Temple's bound with a proved gap for a 12-site piece of the triangular lattice in the Hubbard model

The sites, with one orbital each, lie on a triangular grid:

   1
 2   3   4   5   6
       7       8
     9  10  11
          12

The 17 nearest-neighbour bonds are 1–2–3–4–5–6, 9–10–11–12, 1–3, 3–7, 4–7, 5–8, 6–8, 7–9, 7–10, 8–11 and 10–12. The Hamiltonian is H = −t Σ hᵢⱼ + U Σ nᵢ↑nᵢ↓, where hᵢⱼ = Σσ (c†ᵢσ cⱼσ + h.c.) hops along a bond. Here t = 1 and U = 3, so energies are in units of t.

With six electrons and total spin 0, this finite lattice model has 15,730 multiplets, with energies E₀ ≤ E₁ ≤ …. We bound E₀ from both sides, using only products of the Hamiltonian with vectors.

Bounds are rounded outwards: lower ones (including Temple's ρ) down, and upper ones (the mean energies) up. Differences and percentages come from the printed numbers.

Temple's inequality says that a state with mean energy m and variance σ² gives E₀ ≥ m − σ²/(ρ − m), provided that m < ρ ≤ E₁. It follows from ⟨(H − E₀)(H − ρ)⟩ ≥ 0. A Ritz value for E₁ is an upper bound, so it can't serve as ρ. But the repulsion is positive, so no level Eⱼ falls as U grows, and at U = 0 all are known. The one-electron levels are −3.0706, −2.2796, −2.0687, −1.2714, −0.3033, 0.4607, 0.8126, 1, 1.3615, 1.5791, 1.7797 and 2. Listing their occupations from the lowest up, the free singlets begin:

level | occupations | energy
E₀ | 222 | −14.8378
E₁ | 2211 | −14.0405
E₂ | 2121 | −13.8296
E₃ | 2202 | −13.2432
E₄ | 22101 | −13.0724
E₅ | 1221 | −13.0386
E₆ | 2112 | −13.0323
E₇ | 21201 | −12.8615
E₈ | 2022 | −12.8214
E₉ | 221001 | −12.3084

The free E₁ gives ρ = −14.041, but at U = 3 the best trial state has m = −13.0320877, which is above it. So start from E₉ ≥ −12.309 and raise U in steps, with the start and the steps planned from the numerical low spectrum up to the final U. Eⱼ ≥ x means that at most j levels lie below x, so finding i of them in a window under x leaves at most j − i below the window, there and at all larger U. Residuals verify each value to 10⁻⁴ (0.3 s in all, without the planning).

U | known | eigenvalues found below that | conclusion
0.65 | E₉ ≥ −12.309 | −12.3220, −12.3829, −12.5239, −12.5473, −12.6124, −12.7327 | E₃ ≥ −12.733
1.5 | E₃ ≥ −12.733 | −12.7417 | E₂ ≥ −12.742
2.1 | E₂ ≥ −12.742 | −12.7618 | E₁ ≥ −12.762

So ρ = −12.762 is valid at U = 3, whereas such a chain from E₄ or E₇ is estimated to end near −13.15 or −13.12. The trial states are Lanczos vectors grown from the free ground singlet, which has Σ⟨nᵢ↑nᵢ↓⟩ = 2×0.0263 + 0.1235 + 0.0366 + 0.1128 + 0.0707 + 0.0672 + 0.1075 + 0.0239 + 0.1383 + 0.0548 + 0.0338 = 0.8217, and so m ≈ −14.8378 + 3×0.8217. The tridiagonal matrix begins with −12.37, −4.35, 0.26, −1.34, 5.73 on its diagonal and 2.23, 3.15, 6.18, 6.56 beside it. Lehmann's bound is Temple's for the vector of the same Krylov space that makes it highest. Widths are shares of the 0.659 that m gains in all.

Lanczos steps | m ≥ E₀ | σ² | ρ − m | Temple | width | Lehmann | width
0 | −12.373 | 4.97 | −0.389 | no bound | – | no bound | –
1 | −12.950 | 0.624 | 0.188 | −16.3 | 508% | −16.0 | 463%
2 | −13.001 | 0.158 | 0.239 | −13.67 | 102% | −13.53 | 80%
3 | −13.019 | 0.0916 | 0.257 | −13.38 | 55% | −13.23 | 32%
4 | −13.026 | 0.0294 | 0.264 | −13.14 | 17% | −13.098 | 11%
6 | −13.0309 | 0.00581 | 0.2689 | −13.053 | 3.4% | −13.043 | 1.8%
8 | −13.03183 | 0.001263 | 0.26983 | −13.0366 | 0.72% | −13.0344 | 0.39%
10 | −13.03201 | 0.000308 | 0.27001 | −13.0332 | 0.18% | −13.03258 | 0.086%
12 | −13.032067 | 0.000108 | 0.270067 | −13.03247 | 0.061% | −13.03223 | 0.025%
15 | −13.0320877 | 0.0000088 | 0.2700877 | −13.032121 | 0.0051% | −13.032106 | 0.0028%

Taking E₀ ≈ −13.0320877, after three steps the upper bound is off by 0.013 and Temple's by 0.35. The inequality allows the admixed states to sit at ρ, 0.270 above E₀, while their typical excitation energy σ²/(m − E₀) is 0.0916/0.013 ≈ 7.0. The numerical E₁ ≈ −12.371 in place of ρ would narrow Temple's last bracket by a factor of 2.45. Temple's last bound is −13.032121, and Lehmann's best gives −13.032106 ≤ E₀ ≤ −13.0320877. This singlet is nondegenerate, with the next at least 0.2700877 higher.